One qubit and two modes with longitudinal and transverse coupling

With Pauli matrices X, Y, Z and untruncated oscillators a and b, in units of a's quantum,
H = 1.5Z + a†a + 0.5b†b + 0.6Z(a + a†) + 0.8X(b + b†).
Bound the ground energy E from below, by sums of squares and by constraints on the ground state's moments.

Bounds are rounded outwards (lower ones down, upper ones up). Gaps and percentages come from the printed numbers, unless stated otherwise.

H is real and commutes with Z(−1)^(b†b). A Ritz state with up to 16 quanta gives E ≤ −2.0684788, which is S ≈ 0.568 below the uncoupled level at −1.500. Dropping the squares A†A with A = 0.6Z + a and 0.5A†A with A = 1.6X + b leaves −1.64 + 1.5Z, so E ≥ −3.1400, a gap of 1.9 S.

Any other squares A†A may be dropped too, if what remains acts on the qubit alone. Letting A combine a, a†, b, b† and qubit operators of the same symmetry gives −2.2794, closing 80% of that gap. Further terms in A, the best pair first, with the runners-up in brackets:
iYb and iYb†: −2.1382, 93% closed (in their place, the pair with iYa would reach about −2.1382 and that with Zb −2.2165).
Xb and Xb†: −2.1000, 97% closed (in their place, the pair with Zb would reach about −2.1132 and that with Za −2.1170).
Za and Za†: −2.0840, 99% closed (in their place, the pair with Xa would reach about −2.1000 and that with iYa −2.1000).

Pruned and rounded, such a certificate is H = R + Σ Qᵢⱼvᵢ†vⱼ, with Q positive semidefinite and given by its lower triangle:
v = (1, Z, a, a†, Za, Xb, Xb†, iYb, iYb†),
Q = [0.665; 0.785, 1.345; −0.061, 0.211, 0.489; 0.122, 0.181, 0, 0.028; 0.208, −0.061, 0, 0, 0.483; −0.097, −0.168, −0.011, −0.026, 0.011, 0.08; 0.114, 0.149, 0.013, 0.023, 0.043, −0.049, 0.04; 0.411, 0.621, 0.011, 0.087, −0.012, −0.035, 0.049, 0.341; 0.094, 0.162, 0.044, 0.022, 0.013, −0.049, 0.035, 0.049, 0.039].
Expanding reproduces H's terms with oscillators, for example:
Za: 0.208 + 0.211 + 0.181 = 0.6
Xb: −0.097 + 0.114 + 0.621 + 0.162 = 0.8
a†a: 0.489 + 0.028 + 0.483 = 1
b†b: 0.08 + 0.04 + 0.341 + 0.039 = 0.5
a: −0.061 + 0.122 − 0.061 = 0
iYb: 0.411 − 0.094 − 0.168 − 0.149 = 0
b²: −0.049 + 0.049 = 0
Xab: 0.013 − 0.026 + 0.013 = 0
Xb†a: −0.011 + 0.023 − 0.012 = 0
iYab: −0.044 + 0.087 − 0.043 = 0
What remains is R = −2.117, so E ≥ −2.117. This short version closes 95% of the first gap.

Allowing every A that is linear in the oscillators is the same as minimizing ⟨H⟩ over moments of degree 2 with all ⟨A†A⟩ ≥ 0, and gives −2.0840. An eigenstate also has ⟨[H, O]⟩ = 0, which that optimum violates. For example, with shares from unrounded bounds:
[H, Xb] = −0.8 − 0.5Xb + 3iYb + 1.2i(Yab + Ya†b) has the mean 0.068. Imposed alone, it closes 17% of what is left.
[H, iYb] = −0.8Z + 3Xb − 0.5iYb + 1.2(Xab + Xa†b) − 1.6(Zb² + Zb†b) has the mean 0.058. Imposed alone, it closes under 1% of what is left.
[H, Za] = −0.6 − Za − 1.6i(Yab + Yb†a) has the mean 0.0052. Imposed alone, it closes under 1% of what is left.
A ground state has ⟨O†[H, O]⟩ ≥ 0 as well, since O cannot lower its energy. The cases that limit the fourth moments are
O = a²: ⟨1.2Za†²a + 2a†²a²⟩ ≤ 0.
O = ab: ⟨0.8Xa†b†a + 0.6Za†b†b + 1.5a†b†ab⟩ ≤ 0.
O = b²: ⟨1.6Xb†²b + b†²b²⟩ ≤ 0.

In the table O runs over the products whose commutator fits the degree, and ⟨Oᵢ†[H, Oⱼ]⟩ is a positive matrix.
constraints | moments | lower bound | gap/S | time
degree 2: squares | 17 | −2.0840 | 0.027 | 10 ms
and [H, O] | 17 | −2.0699 | 0.0025 | 10 ms
and O†[H, O] | 17 | −2.0699 | 0.0025 | 20 ms
degree 4: squares alone | 75 | −2.0840 | 0.027 | 30 ms
and O†[H, O] for O = a², ab, b² | 75 | −2.0698 | 0.0023 | 30 ms
and [H, O] | 75 | −2.068528 | 8.7e-5 | 30 ms
and O†[H, O] | 75 | −2.0684801 | 2.3e-6 | 40 ms
Squares of degree 4 alone gain nothing, as their quartic terms cannot cancel. The solver's residuals are bounded with the ground state's ‖aᵏψ‖ ≤ 0.6ᵏ and ‖bᵏψ‖ ≤ 1.6ᵏ, which follow from taking those powers for O. Maximizing ⟨H⟩ under the last row's constraints gives E ≤ −2.068416 with no trial state.

With ⟨H⟩ held below the Ritz bound, the sixth row encloses these moments of the equal mixture of ground states:
moment | first row's optimum (uncertified) | proved
⟨Z⟩ | −0.809 | [−0.849, −0.846]
⟨Za⟩ | −0.434 | [−0.468, −0.465]
⟨Xb⟩ | −0.568 | [−0.455, −0.449]
⟨a²⟩ | 0.260 | [0.279, 0.281]
⟨a†a⟩ | 0.243 | [0.265, 0.267]
⟨b†b⟩ | 0.629 | [0.435, 0.446]